Bottom of the lowest band, from local energies, in a hexagonal lattice with space group P3̄1c

A particle in the infinite continuum has H = −∇² + V, where

V = −1.5 C₁ − 0.3 C₂
C₁ = [sin x − sin y − sin(x − y)] sin z
C₂ = cos(2x − y + 2z) + cos(x − 2y − 2z) + cos(x + y − 2z)

The coordinates are the phases bᵢ·r of the cell's reciprocal basis, so ∇² = ∂x² + ∂x∂y + ∂y² + 0.25∂z², with energies in units of ħ²b₁²/2m. Reciprocal vectors G = (h, j, l) have integer entries, and |G|² = h² + hj + j² + 0.25l². Bound the least energy E₀, which is measured from V's mean.

Bounds are rounded outwards (lower ones down, upper ones up). Percentages come from the printed numbers.

Term by term V ≥ −(1.5×3 + 0.3×3) = −5.4, and subdividing the cell proves V ≥ v = −3. To improve on E₀ ≥ −3, write H = (∇ + ∇S)†·(∇ + ∇S) + ε, with S real and periodic. Here ε = V + ∇²S − |∇S|² is the local energy of exp(−S). The first term is nonnegative and annihilates exp(−S), so min ε ≤ E₀ ≤ max ε (Barta).

Build S from C₁ and C₂. Each symmetrized wave C below has −∇²C = tC, so its coefficient in ∇Cᵢ·∇Cⱼ is that in CᵢCⱼ times (tᵢ + tⱼ − t)/2.

wave | t | size at most
C₁ | 1.25 | 3
C₂ | 4 | 3
C₃ = cos x + cos y + cos(x − y) | 1 | 3
C₄ = cos 2z | 1 | 1
C₅ = [cos x + cos y + cos(x − y)] cos 2z | 2 | 3
C₆ = cos(2x − y) + cos(x − 2y) + cos(x + y) | 3 | 3
C₇ = [sin x − sin y − sin(x − y)] sin 3z | 3.25 | 3
C₈ = cos 2x + cos 2y + cos(2x − 2y) | 4 | 3
C₉ = cos(2x − y − 2z) + cos(x − 2y + 2z) + cos(x + y + 2z) | 4 | 3
C₁₀ = [sin 2x − sin 2y − sin(2x − 2y)] sin z | 4.25 | 3
C₁₁ = [cos 2x + cos 2y + cos(2x − 2y)] cos 2z | 5 | 3
C₁₂ = [sin 2x − sin 2y − sin(2x − 2y)] sin 3z | 6.25 | 3
C₁₃ = cos(2x − y − 4z) + cos(x − 2y + 4z) + cos(x + y + 4z) | 7 | 3
C₁₄ = cos(3x − 2y + z) − cos(3x − y + z) − cos(2x − 3y − z) + cos(2x + y − z) + cos(x − 3y − z) − cos(x + 2y − z) | 7.25 | 6
C₁₅ = cos 3x + cos 3y + cos(3x − 3y) | 9 | 3
C₁₆ = cos(3x − 2y + 3z) − cos(3x − y + 3z) − cos(2x − 3y − 3z) + cos(2x + y − 3z) + cos(x − 3y − 3z) − cos(x + 2y − 3z) | 9.25 | 6
C₁₇ = cos(4x − 2y + 4z) + cos(2x − 4y − 4z) + cos(2x + 2y − 4z) | 16 | 3

C₁² = 3/4 − (1/2) C₃ − (3/4) C₄ + (1/2) C₅ + (1/2) C₆ − (1/4) C₈ − (1/4) C₂ − (1/4) C₉ + (1/4) C₁₁, so |∇C₁|² = 15/16 − (3/8) C₃ − (9/16) C₄ + (1/8) C₅ − (1/8) C₆ + (3/16) C₈ + (3/16) C₂ + (3/16) C₉ − (5/16) C₁₁
C₁C₂ = −(1/2) C₁ + (1/2) C₇ + (1/2) C₁₀ − (1/2) C₁₂ − (1/4) C₁₄ + (1/4) C₁₆, so ∇C₁·∇C₂ = −C₁ + (1/2) C₇ + (1/4) C₁₀ + (1/4) C₁₂ + (1/4) C₁₄ − (1/2) C₁₆
C₂² = 3/2 + C₁₃ + C₁₅ + (1/2) C₁₇, so |∇C₂|² = 6 + (1/2) C₁₃ − (1/2) C₁₅ − 2 C₁₇

For S = s₁C₁ + s₂C₂, ε has mean −0.9375 s₁² − 6 s₂², and its terms include C₁ times −1.5 − 1.25 s₁ + 2 s₁s₂ and C₂ times −0.3 − 4 s₂ − 0.1875 s₁².

The coefficients −1.2 and −0.075 would make ∇²S cancel V. Tuned for a term-by-term estimate, S = −0.26 C₁ − 0.078 C₂ gives
ε = −0.099879 − 1.13444 C₁ − 0.000675 C₂ + 0.02535 C₃ + 0.038025 C₄ − 0.00845 C₅ + 0.00845 C₆ − 0.02028 C₇ − 0.012675 C₈ − 0.012675 C₉ − 0.01014 C₁₀ + 0.021125 C₁₁ − 0.01014 C₁₂ − 0.003042 C₁₃ − 0.01014 C₁₄ + 0.003042 C₁₅ + 0.02028 C₁₆ + 0.012168 C₁₇.
The waves add up to at most 4.069 in size, so E₀ ≥ −4.17, which is no better than v.

Tuned for the true minimum, S = −0.61 C₁ − 0.061 C₂ gives
ε = −0.37116975 − 0.66308 C₁ − 0.12576875 C₂ + 0.1395375 C₃ + 0.20930625 C₄ − 0.0465125 C₅ + 0.0465125 C₆ − 0.03721 C₇ − 0.06976875 C₈ − 0.06976875 C₉ − 0.018605 C₁₀ + 0.11628125 C₁₁ − 0.018605 C₁₂ − 0.0018605 C₁₃ − 0.018605 C₁₄ + 0.0018605 C₁₅ + 0.03721 C₁₆ + 0.007442 C₁₇.
Subdivision proves −1.76 ≤ ε ≤ 2.1 everywhere.

Since min ε is concave in S, it can be maximized numerically, and then proved by subdivision. The listed waves join S in order of their terms' sizes in the last ε above. The shortfall is measured from the upper end of −1.2994 ≤ E₀ ≤ −1.2993, which Ritz's method and a Schur complement give in 491 fully symmetric functions (the ground state is positive, so it has that symmetry).

waves in S | rounded coefficients of C₁, C₂ | E₀ ≥ | relative shortfall | time
C₁ and C₂ | −0.61, −0.062 | −1.76 | 35% | 0.1 s
+ C₃, C₁₁ | −0.68, −0.056 | −1.61 | 24% | 1.5 s
+ C₄, C₈, C₁₆ | −0.70, −0.068 | −1.51 | 16% | 0.5 s
+ C₅, C₆, C₇, C₉, C₁₄ | −0.78, −0.073 | −1.41 | 8.5% | 0.6 s
+ C₁₀, C₁₂, C₁₃, C₁₅, C₁₇ | −0.75, −0.058 | −1.373 | 5.7% | 0.7 s
+ 17 more from the previous row's ε | −0.84, −0.076 | −1.340 | 3.1% | 1.3 s

The dual of the first row minimizes the energy over densities subject only to the uncertainty relation ⟨−∇²⟩ ≥ (25/64) ⟨C₁⟩²/⟨15/16 − (3/8) C₃ − (9/16) C₄ + (1/8) C₅ − (1/8) C₆ + (3/16) C₈ + (3/16) C₂ + (3/16) C₉ − (5/16) C₁₁⟩ and those for other mixtures of C₁ and C₂. These means are uncertified:

mean of | relaxed density | ground state
C₁ | 1.7 | 1.5
C₂ | −0.85 | −0.51
−∇² | 0.55 | 0.84

Second-order perturbation theory gives −1.5²×(3/4)/1.25 − 0.3²×(3/2)/4 ≈ −1.384, which is provably too low, by about 6.5% of |E₀|.